A massless particle in a sum of two powers in two dimensions: local-energy bounds for a nonlocal operator

In the continuum in two dimensions (ħ = c = 1), H = |p| + V(r), where |p| = √(−∇²) and V = r^(3/2) + 0.2√r. Bound the lowest level E for m = 0, |m| = 1 and |m| = 3. Gaps are relative to the kinetic energy.

Bounds are rounded outwards (lower ones down, upper ones up). Gaps come from the printed numbers.

Dividing out r^|m| turns each sector into the radial problem in D = 2 + 2|m| dimensions. The kernel of |p| is negative off the diagonal, so Barta's inequality survives: E ≥ inf L, with L = V + (|p|ψ)/ψ, for any positive ψ. Take ψ = z^h Q(z), with z = a²/(a² + r²), h = (D + 1)/2 and a polynomial Q. Since z^h is the Poisson kernel, |p| acts on it by a derivative in a, and further derivatives give |p|z^(h+j) = z^h Tⱼ(z)/a, with T₀ = 2hz − 1 and Tⱼ₊₁ = Tⱼ + [Tⱼ/2 − (1 − z)(hTⱼ + zTⱼ′)]/(h + j). For each number of terms, a is chosen anew and linear programs choose Q, which is rounded to integers, and interval arithmetic proves each infimum. The tables show L at a few radii, the Ritz upper bound from the same functions, and the gap between the two bounds.

For m = 0, D = 2, and the recursion starts with T₀ = −1 + 3z, T₁ = −1/3 − 2z + 5z², T₂ = −1/5 − 3z/5 − 3z² + 7z³ and T₃ = −1/7 − 12z/35 − 6z²/7 − 4z³ + 9z⁴.
- a = 1 and Q = 1 give L = V + (−1 + 3z) ≥ 1.69, tightest at r ≈ 0.96. This ψ has ⟨|p|⟩ = 1 and ⟨V⟩ ≈ 0.99965.
- a = 1 and Q = 4 − z give L = V + (−11 + 42z − 15z²)/(3Q) ≥ 1.77, tightest at r ≈ 0 and 0.86.
- a = 1.5 and Q = 1 + 2691z + 390z² give L = V + (−1952 − 11226z + 24570z² + 5460z³)/(3Q) ≥ 1.822, tightest at r ≈ 0 and 1.1.
- a = 1 and Q = 5 + 49z − 70z² + 30z³ give L = V + (−244 − 1077z + 9015z² − 12810z³ + 5670z⁴)/(21Q) ≥ 1.864, tightest at r ≈ 1.2.
- a = 0.8 and Q = 5 + 393z − 1259z² + 1792z³ − 1245z⁴ + 343z⁵ give L ≥ 1.886, tightest at r ≈ 0.61 and 1.4.
terms | L(0.12) | L(0.4) | L(0.8) | L(1.5) | L(4) | lower | upper | gap | lower bound's time
1 | 2.07 | 1.97 | 1.72 | 2.01 | 7.58 | 1.69 | 2.000 | 29% | 5 ms
2 | 1.86 | 1.87 | 1.78 | 2.13 | 7.67 | 1.77 | 1.973 | 19% | 80 ms
3 | 1.909 | 1.948 | 1.863 | 1.911 | 5.494 | 1.822 | 1.9124 | 8.4% | 0.1 s
4 | 1.938 | 1.870 | 1.901 | 1.935 | 6.664 | 1.864 | 1.9111 | 4.4% | 0.1 s
6 | 1.926 | 1.903 | 1.908 | 1.899 | 5.530 | 1.886 | 1.9108 | 2.3% | 0.2 s
With up to eight terms Ritz reaches 1.9106, which leaves a gap of 2.3% of the kinetic energy, itself about 1.08.

For |m| = 1, D = 4, and the recursion starts with T₀ = −1 + 5z, T₁ = −1/5 − 2z + 7z², T₂ = −3/35 − 3z/7 − 3z² + 9z³ and T₃ = −1/21 − 4z/21 − 2z²/3 − 4z³ + 11z⁴.
- a = 1.2 and Q = 1 give L = V + (−5 + 25z)/6 ≥ 2.78, tightest at r ≈ 1.2. This ψ has ⟨|p|⟩ = 5/3 and ⟨V⟩ ≈ 1.39734.
- a = 1.5 and Q = 1 + z give L = V + (−12 + 30z + 70z²)/(15Q) ≥ 2.86, tightest at r ≈ 1.1.
- a = 1.5 and Q = 1 + 4990z − 1951z² give L = V + (−58224 − 639720z + 2854810z² − 1229130z³)/(105Q) ≥ 2.906, tightest at r ≈ 0 and 1.2.
- a = 1.2 and Q = 1 + 12558z − 19186z² + 8680z³ give L = V + (−134549 − 1946885z + 14666120z² − 21776370z³ + 10025400z⁴)/(126Q) ≥ 2.955, tightest at r ≈ 0.60 and 1.4.
- a = 1.5 and Q = 3 − 64z + 671z² − 1143z³ + 769z⁴ − 177z⁵ give L ≥ 2.983, tightest at r ≈ 0.79 and 1.6.
terms | L(0.2) | L(0.6) | L(1.2) | L(2.5) | L(6) | lower | upper | gap | lower bound's time
1 | 3.40 | 3.12 | 2.78 | 4.22 | 14.51 | 2.78 | 3.065 | 17% | 6 ms
2 | 3.04 | 2.98 | 2.87 | 4.31 | 14.56 | 2.86 | 3.012 | 8.8% | 70 ms
3 | 3.027 | 3.038 | 2.908 | 3.865 | 12.333 | 2.906 | 2.9986 | 5.4% | 0.1 s
4 | 3.204 | 2.955 | 2.965 | 3.741 | 11.899 | 2.955 | 2.9970 | 2.4% | 0.2 s
6 | 3.077 | 2.997 | 2.992 | 3.128 | 6.452 | 2.983 | 2.9961 | 0.76% | 0.2 s
With up to eight terms Ritz reaches 2.9960, which leaves a gap of 0.76% of the kinetic energy, itself about 1.72.

For |m| = 3, D = 8, and the recursion starts with T₀ = −1 + 9z, T₁ = −1/9 − 2z + 11z², T₂ = −1/33 − 3z/11 − 3z² + 13z³ and T₃ = −5/429 − 12z/143 − 6z²/13 − 4z³ + 15z⁴.
- a = 1.5 and Q = 1 give L = V + (−2 + 18z)/3 ≥ 4.41, tightest at r ≈ 1.5. This ψ has ⟨|p|⟩ = 8/3 and ⟨V⟩ ≈ 1.9869.
- a = 1.5 and Q = 7 − 4z give L = V + (−118 + 1278z − 792z²)/(27Q) ≥ 4.47, tightest at r ≈ 1.4.
- a = 1.2 and Q = 7 − 14z + 8z² give L = V + (−2815 + 43965z − 88110z² + 51480z³)/(594Q) ≥ 4.516, tightest at r ≈ 1.5.
- a = 1.5 and Q = 1 + 14837z − 25400z² + 12116z³ give L = V + (−202172 − 4703382z + 46295370z² − 74975472z³ + 35984520z⁴)/(297Q) ≥ 4.553, tightest at r ≈ 0.81 and 1.5.
- a = 2 and Q = 117 − 1071z + 3230z² − 2133z³ − 672z⁴ + 831z⁵ give L ≥ 4.5982, tightest at r ≈ 2.8.
terms | L(0.25) | L(0.8) | L(1.5) | L(3) | L(8) | lower | upper | gap | lower bound's time
1 | 5.40 | 4.90 | 4.42 | 6.08 | 22.73 | 4.41 | 4.654 | 9.1% | 6 ms
2 | 4.70 | 4.68 | 4.47 | 6.18 | 22.79 | 4.47 | 4.653 | 6.9% | 70 ms
3 | 6.933 | 4.541 | 4.516 | 6.093 | 22.72 | 4.516 | 4.6315 | 4.3% | 0.1 s
4 | 5.083 | 4.554 | 4.554 | 5.817 | 20.99 | 4.553 | 4.6033 | 1.9% | 0.2 s
6 | 4.702 | 4.6110 | 4.6000 | 4.6126 | 23.32 | 4.5982 | 4.60195 | 0.14% | 0.2 s
With up to eight terms Ritz reaches 4.60192, which leaves a gap of 0.14% of the kinetic energy, itself about 2.67.

The step from m = 0 to |m| = 1 is between 1.072 and 1.110.